The order of the low levels of Li₂H₂⁶⁺ (triangle with a long tail, R = 1.25 bohr)

Two electrons move in the continuum around fixed nuclei: Li(1), Li(2) and H(1) form an equilateral triangle of side R, and H(2) is a distance 2R beyond H(1), on the line from the triangle's centre, where R = 1.25. In atomic units Ĥ = h₁ + h₂ + 1/r₁₂, with h = −∇²/2 − 3/r_Li(1) − 3/r_Li(2) − 1/r_H(1) − 1/r_H(2). Energies omit the nuclear repulsion, 2·3/1.25 + 9/1.25 + 1/2.5 + 2·3/3.637 ≈ 14.050. The point group is C2v, with Li(1) at (0, 0.63, −0.58), Li(2) at (0, −0.63, −0.58), H(1) at (0, 0, 0.50) and H(2) at (0, 0, 3.00). Levels are numbered 1¹A₁, 2¹A₁, … in each sector. How much of their order can be proved?

Bounds are rounded outwards (lower ones down, upper ones up). Gaps come from the printed numbers.

The states of h below −1.53 are counted by the eigenvalues above 1 of its Birman–Schwinger kernel. Expanding that in 2024 Sturmians, with a bound on the rest, shows that eigenvalue number 29 is at most 0.97, so there are only 28: 12×a₁ + 7×b₂ + 6×b₁ + 3×a₂. Gaussian orbitals |i⟩ approximate those, and b₁ + 3×a₁ + 2×b₂ + a₂ more allow for correlation. Bounds on their residuals prove h ≥ Σ eᵢ|i⟩⟨i| − 1.53(1 − P), where P projects on all 35. These are the main ones used below, with their radius about the centre of charge, their mean inverse distance from each kind of centre (which shows where they sit) and their e:

orbital | √⟨r²⟩ | ⟨1/r_Li(1)⟩ | ⟨1/r_H(1)⟩ | ⟨1/r_H(2)⟩ | e
1a₁ | 0.922 | 1.88 | 0.88 | 0.28 | −8.521
1b₂ | 1.02 | 2.04 | 0.79 | 0.28 | −7.361
2a₁ | 1.05 | 0.92 | 1.55 | 0.35 | −4.803
1b₁ | 1.30 | 0.91 | 0.76 | 0.28 | −4.236
3a₁ | 1.8 | 0.81 | 0.61 | 0.28 | −3.536
4a₁ | 1.5 | 1.00 | 0.71 | 0.27 | −3.500
2b₂ | 1.6 | 0.76 | 0.78 | 0.34 | −3.190

Without repulsion a configuration has its bare energy, the sum of its e. A state with an electron outside P is only known to lie above −8.521 − 1.53 = −10.051, a ceiling on every bound from these orbitals. Bazley's projection restores part of the repulsion: by Cauchy–Schwarz, 1/r₁₂ is at least the operator that is (Q r₁₂ Q)⁻¹ on a set Q of configurations and 0 elsewhere, so that replacement lowers every level. Here Q holds all 1225 products, and the true Ĥ in the same space gives upper bounds (62 s). Each gap is relative to the level's distance below the one-electron ion at −8.513.

level | leading configuration (uncertified) | its bare energy | lower | upper | gap
1¹A₁ | (1a₁)² 95% | −8.521 − 8.521 = −17.042 | −15.836 | −15.764 | 0.99%
1³B₂ | 1a₁ 1b₂ over 99% | −8.521 − 7.361 = −15.882 | −15.071 | −15.041 | 0.46%
1¹B₂ | 1a₁ 1b₂ 97% | −8.521 − 7.361 = −15.882 | −14.249 | −14.056 | 3.5%
2¹A₁ | (1b₂)² 91% | −7.361 − 7.361 = −14.722 | −13.445 | −13.300 | 3.0%
1³A₁ | 1a₁ 2a₁ 99% | −8.521 − 4.803 = −13.324 | −12.554 | −12.518 | 0.90%
3¹A₁ | 1a₁ 2a₁ 95% | −8.521 − 4.803 = −13.324 | −12.430 | −12.343 | 2.3%
1³B₁ | 1a₁ 1b₁ 98% | −8.521 − 4.236 = −12.757 | −11.977 | −11.950 | 0.79%
1¹B₁ | 1a₁ 1b₁ 97% | −8.521 − 4.236 = −12.757 | −11.869 | −11.814 | 1.7%
2³A₁ | 1a₁ 3a₁ 89% | −8.521 − 3.536 = −12.057 | −11.424 | −11.402 | 0.76%
2³B₂ | 1b₂ 2a₁ 94% | −7.361 − 4.803 = −12.164 | −11.411 | −11.374 | 1.3%
2¹B₂ | 1b₂ 2a₁ 80% | −7.361 − 4.803 = −12.164 | −11.399 | −11.357 | 1.5%
4¹A₁ | 1a₁ 3a₁ 88% | −8.521 − 3.536 = −12.057 | −11.355 | −11.310 | 1.6%
3³A₁ | 1a₁ 4a₁ 88% | −8.521 − 3.500 = −12.021 | −11.257 | −11.206 | 1.9%
5¹A₁ | 1a₁ 4a₁ 84% | −8.521 − 3.500 = −12.021 | −11.162 | −11.052 | 4.3%
3³B₂ | 1a₁ 2b₂ 90% | −8.521 − 3.190 = −11.711 | −11.091 | −11.062 | 1.1%
3¹B₂ | 1a₁ 2b₂ 71% | −8.521 − 3.190 = −11.711 | −11.024 | −10.958 | 2.7%
1¹A₂ | 1b₂ 1b₁ 50% | −7.361 − 4.236 = −11.597 | −10.926 | −10.903 | 0.96%

The same calculation puts every other level at −10.897 or above, so exactly 10·1 + 7·3 = 31 states lie lower, counting each level's spin and spatial degeneracy. The proved order is 1¹A₁ < 1³B₂ < 1¹B₂ < 2¹A₁ < 1³A₁ < 3¹A₁ < 1³B₁ < 1¹B₁ < {2³A₁, 2³B₂, 2¹B₂} < 4¹A₁ < 3³A₁ < {5¹A₁, 3³B₂} < 3¹B₂ < 1¹A₂, with chains of overlapping enclosures in braces. Within braces, 2³A₁ lies below 2¹B₂. Repulsion puts 2³A₁ below 2¹B₂, although 1a₁ 3a₁ starts 0.107 above 1b₂ 2a₁.

Separate Temple–Lehmann bounds with correlated Gaussians narrow 1¹A₁ to [−15.7689349, −15.7689146], 1³B₂ to [−15.04294709, −15.04293971], 1¹B₂ to [−14.0730102, −14.0729908], 2¹A₁ to [−13.3131, −13.3119] and 3¹A₁ to [−12.3591, −12.3547].

Where one configuration makes up at least half of both a triplet and a singlet of the same symmetry, the best of these enclosures test Hund's rule. The means are those of the pure configuration in each spin:

configuration | levels | ⟨r₁₂⟩ | ⟨1/r₁₂⟩ | singlet − triplet | lower level
1a₁ 1b₂ | 1³B₂, 1¹B₂ | 1.33, 0.702 | 0.833, 1.93 | [0.96992951, 0.96995629] | triplet
1a₁ 2a₁ | 1³A₁, 3¹A₁ | 1.40, 1.26 | 0.820, 1.02 | [0.1589, 0.1993] | triplet
1a₁ 1b₁ | 1³B₁, 1¹B₁ | 1.41, 1.26 | 0.828, 1.01 | [0.081, 0.163] | triplet
1a₁ 3a₁ | 2³A₁, 4¹A₁ | 1.69, 1.66 | 0.688, 0.805 | [0.047, 0.114] | triplet
1b₂ 2a₁ | 2³B₂, 2¹B₂ | 1.41, 1.38 | 0.814, 0.917 | [−0.025, 0.054] | undecided
1a₁ 4a₁ | 3³A₁, 5¹A₁ | 1.46, 1.41 | 0.831, 1.03 | [0.044, 0.205] | triplet
1a₁ 2b₂ | 3³B₂, 3¹B₂ | 1.79, 1.77 | 0.666, 0.741 | [0.038, 0.133] | triplet